4 to 42 fermions held together by gravity

N identical fermions move in the three-dimensional continuum at zero total momentum, with H = Σpᵢ²/2m + Σv(rᵢⱼ) over all pairs and v(r) = −1/r. Units are ħ = m = 1. They have two spin states. Bound the bottom E of the spectrum when these hold 3 + 1, 4 + 1, 7 + 2 or 35 + 7 particles.

Bounds are rounded outwards (lower ones down, upper ones up), with each boson energy in the summary rounded up. Gaps come from the printed numbers.

Pairs. At zero total momentum H is the sum over pairs of ap² + v with a = 2/N (Hall–Post), so an even pair is above that operator's lowest even level, and an odd pair above its lowest odd one (0 if there is none). Even pairs outnumber odd ones by at most Σ(column − row) over the Young diagram whose columns are the spin populations.
Stars. H is also half the sum, over each choice of a central particle, of the others moving independently around it in ap² + v with a = 1/(N − 1) (Lévy-Leblond). They must fill its levels by Pauli's rule. Let Fₙ be the sum of the lowest n states; labels such as 1p count the levels within a partial wave. A spin state with n particles then contributes [(N − n)Fₙ + nFₙ₋₁]/2.
Upper bounds come from determinants of oscillator orbitals, the lowest being exp(−r²/2s), filled in the order x, y, z, xx, xy, xz, yy, …. With Q quanta, their internal kinetic energy is (Q + (3/2)(N − 1))/2s, and their potential energy is a sum of Talmi integrals Iₖ, the means of v in the densities r²ᵏ exp(−r²/2s). As v is concave in r², any tangent α + λr² lies above it, and that solvable problem bounds E from the same side (envelope theory).

N = 3 + 1. At a = 1/2 the even and odd levels are −1/2 and −1/8. The diagram gives −2, so at least 4 of the 6 pairs are odd, and E ≥ 2 × (−1/2) + 4 × (−1/8) ≥ −1.500. At a = 1/3 the lowest states are at or above −3/4 (1s) and −3/16 (2s, 1p ×3), so E ≥ 0.5 F₃ + 1.5 F₂ + 1.5 F₁ = 0.5 × (−9/8) + 1.5 × (−15/16) + 1.5 × (−3/4) ≥ −3.094. The determinant has Q = 2 and ⟨H⟩ = 3.25/s + 2I₀ + 4I₁. At s = 3.05, I₀, I₁, … ≈ −0.4569, −0.3046, so ⟨H⟩ ≈ 1.066 − 2.132 and E ≤ −1.066. The tangent at r = 4.7 has α ≈ −0.31915 and λ ≈ 0.0048159, so E ≤ 6α + 6.5√(8λ) ≤ −0.639.

N = 4 + 1. At a = 2/5 the even and odd levels are −5/8 and −5/32. The diagram gives −5, so on average at least 7.5 of the 10 pairs are odd, and E ≥ 2.5 × (−5/8) + 7.5 × (−5/32) ≥ −2.735. At a = 1/4 the lowest states are at or above −1 (1s) and −1/4 (2s, 1p ×3), so E ≥ 0.5 F₄ + 2 F₃ + 2 F₁ = 0.5 × (−7/4) + 2 × (−3/2) + 2 × (−1) ≥ −5.875. The determinant has Q = 3 and ⟨H⟩ = 4.5/s + (5/2)I₀ + (15/2)I₁. At s = 2.26, I₀, I₁, … ≈ −0.53074, −0.35383, so ⟨H⟩ ≈ 1.9912 − 3.9806 and E ≤ −1.989. The tangent at r = 4.05 has α ≈ −0.3704 and λ ≈ 0.007527, so E ≤ 10α + 9√(10λ) ≤ −1.234.

N = 7 + 2. At a = 2/9 the even and odd levels are −9/8 and −9/32. The diagram gives −20, so at least 28 of the 36 pairs are odd, and E ≥ 8 × (−9/8) + 28 × (−9/32) ≥ −16.88. At a = 1/8 the lowest states are at or above −2 (1s), −1/2 (2s, 1p ×3) and −2/9 (3s, 2p ×3), so E ≥ F₇ + 3.5 F₆ + 3.5 F₂ + F₁ = 1 × (−40/9) + 3.5 × (−38/9) + 3.5 × (−5/2) + 1 × (−2) ≥ −29.98. The determinant has Q = 10 and ⟨H⟩ = 11/s + (101/16)I₀ + (403/16)I₁ − (101/16)I₂ + (173/16)I₃. At s = 1.25, I₀, I₁, … ≈ −0.7136, −0.4758, −0.3806, −0.3262, so ⟨H⟩ ≈ 8.80 − 17.61 and E ≤ −8.81. The tangent at r = 3.36 has α ≈ −0.4464 and λ ≈ 0.01318, so E ≤ 36α + 22√(18λ) ≤ −5.35.

N = 35 + 7. At a = 1/21 the even and odd levels are −21/4 and −21/16. The diagram gives −609, so at least 735 of the 861 pairs are odd, and E ≥ 126 × (−21/4) + 735 × (−21/16) ≥ −1627. At a = 1/41 the lowest states are at or above −41/4 (1s), −41/16 (2s, 1p ×3), −41/36 (3s, 2p ×3, 1d ×5), −41/64 (4s, 3p ×3, 2d ×5, 1f ×7) and −41/100 (5s, 4p ×3, 3d ×5), so E ≥ 3.5 F₃₅ + 17.5 F₃₄ + 17.5 F₇ + 3.5 F₆ = 3.5 × (−861/20) + 17.5 × (−1066/25) + 17.5 × (−205/9) + 3.5 × (−779/36) ≥ −1372. The determinant has Q = 114 and ⟨H⟩ ≈ 87.75/s − 380.3/√s. At s = 0.213, ⟨H⟩ ≈ 412 − 824 and E ≤ −412. The tangent at r = 1.75 has α ≈ −0.8571 and λ ≈ 0.09329, so E ≤ 861α + 175.5√(84λ) ≤ −246.

Summary. The first bound puts every pair in the even level. The gap is between the best lower bound and the upper one, relative to the size of the lower bound.
N | no Pauli rule | parity | stars | upper bound | gap
3 + 1 | −3.000 | −1.500 | −3.094 | −1.066 | 29% (parity)
4 + 1 | −6.250 | −2.735 | −5.875 | −1.989 | 27% (parity)
7 + 2 | −40.50 | −16.88 | −29.98 | −8.81 | 48% (parity)
35 + 7 | −4521 | −1627 | −1372 | −412 | 70% (stars)
Subtracting the energy of a Gaussian state of as many bosons proves that antisymmetry costs at least −1.500 + 2.546 = 1.046 for N = 4, −2.735 + 5.305 = 2.570 for N = 5, −16.88 + 34.37 = 17.49 for N = 9 and −1372 + 3836 = 2464 for N = 42.